Replacing the long-range repulsion in cyclobutenedione by a short-range lower bound

The molecule is C₄H₂O₂, with the SMILES O=C1C=CC1=O. Its six heavy atoms, numbered in that order, have one π orbital each, and the six bonds are 1–2–3–4–5–6 and 2–5. The Hamiltonian is H = −t Σ hᵢⱼ + Σ εᵢnᵢ + U Σ nᵢ↑nᵢ↓ + Σ Vᵢⱼ(nᵢ − 1)(nⱼ − 1), where hᵢⱼ = Σσ (c†ᵢσ cⱼσ + h.c.) hops along a bond. Here t = 2.4 eV and U = 11.26 eV. The site energy εᵢ is −4 eV on oxygens 1 and 6, and 0 elsewhere. The geometry is idealized as flat, with bonds of 1.4 Å, regular rings and radial bonds from the rings. The last sum has each pair of atoms once. At r Å apart, Vᵢⱼ is Ohno's form U/√(1 + (Ur/14.4)²) rounded to 0.01 eV, which at the shortest distances gives 7.59 eV at 1.40 Å, 6.11 eV at 1.98 Å and 4.99 eV at 2.59 Å.

E₀ is the lowest energy of this finite Pariser–Parr–Pople model with six π electrons. How much of the repulsion can a short-range model keep, while staying below it as an operator?

Bounds are rounded outwards (lower ones down, upper ones up), and the uniform repulsion W is rounded down. Errors come from the printed numbers.

Up to one-body terms the repulsion is ½Σᵢⱼ Vᵢⱼnᵢnⱼ, with Vᵢᵢ = U. Its rows for inequivalent atoms are:
atom 1: 11.26, 7.59, 4.99, 3.98, 4.99, 3.98
atom 2: 7.59, 11.26, 7.59, 6.11, 7.59, 4.99
atom 3: 4.99, 7.59, 11.26, 7.59, 6.11, 3.98

Put xᵢ = nᵢ − ρᵢ, with ρ = (1.35, 0.73, 0.92, 0.92, 0.73, 1.35) rounded from the symmetry-averaged density of H's numerical ground state, so that Σxᵢ = 0; all eigenvalues below are on such neutral vectors. If V − W is positive semidefinite on them, dropping ½x·(V − W)x can only lower the energy. This is Onsager's argument, and it leaves the repulsion W and a one-body potential. The simpler model's ground state, tried in the full H, also gives an upper bound. A uniform on-site W can be as large as V's least eigenvalue, 1.828 eV, whose charge pattern is (0.21, −0.58, 0.35, −0.35, 0.58, −0.21). With W = 1.82 eV, the dropped term's mean in H's numerical ground state is spread over V's eigenvectors as follows.

eigenvalue v | ⟨x²⟩ along it | ½(v − 1.82)⟨x²⟩
1.828 | 0.6740 | 0.003
3.683 | 0.5254 | 0.489
3.683 | 0.5466 | 0.509
8.111 | 0.2143 | 0.674
9.109 | 0.1535 | 0.559

A small semidefinite program then chooses, for each of two ranges, a W that is positive semidefinite on neutral vectors and makes that mean nearly least, and V − W ⪰ 0 is checked exactly after rounding. The table has one entry of each symmetry class where some W isn't 0.

atom or pair | V | W on-site | W up to one bond
1 | 11.26 | 5.27 | 5.51
2 | 11.26 | 0.15 | 3.22
3 | 11.26 | 2.97 | 4.87
1–2 | 7.59 | 0 | 1.06
2–3 | 7.59 | 0 | 0.59
2–5 | 7.59 | 0 | 0.92
3–4 | 7.59 | 0 | 1.79

Each interacting model's energy is certified by Cholesky factorization in every spin sector, in about 0.02 s. The best determinant found gives −20.772 eV, which is 0.791 eV above the last row's upper bound. Errors are measured from that bound, as shares of this correlation energy.

W | largest eigenvalue of V − W | dropped term's mean in H's state | Σ⟨nᵢ↑nᵢ↓⟩ in the simpler model | E₀ ≥ | E₀ ≤ | lower bound's error
none (Hartree) | 9.11 | 4.158 | 1.54 | −26.582 | −20.272 | 635%
uniform on-site | 7.29 | 2.234 | 1.41 | −24.118 | −21.143 | 323%
on-site | 6.07 | 1.370 | 1.34 | −23.133 | −21.314 | 198%
up to one bond | 3.71 | 0.582 | 1.30 | −22.188 | −21.516 | 79%
all of V | 0.00 | 0.000 | 1.25 | −21.564 | −21.563 | –

Cutting V off in the fluctuations x, while keeping the one-body potential, isn't safe. Taking U alone or U and the bonds' Vᵢⱼ as W leaves least eigenvalues of −9.43 and −8.51 eV in V − W, and gives energies of about −15.478 and −24.596 eV, the first of which is above E₀.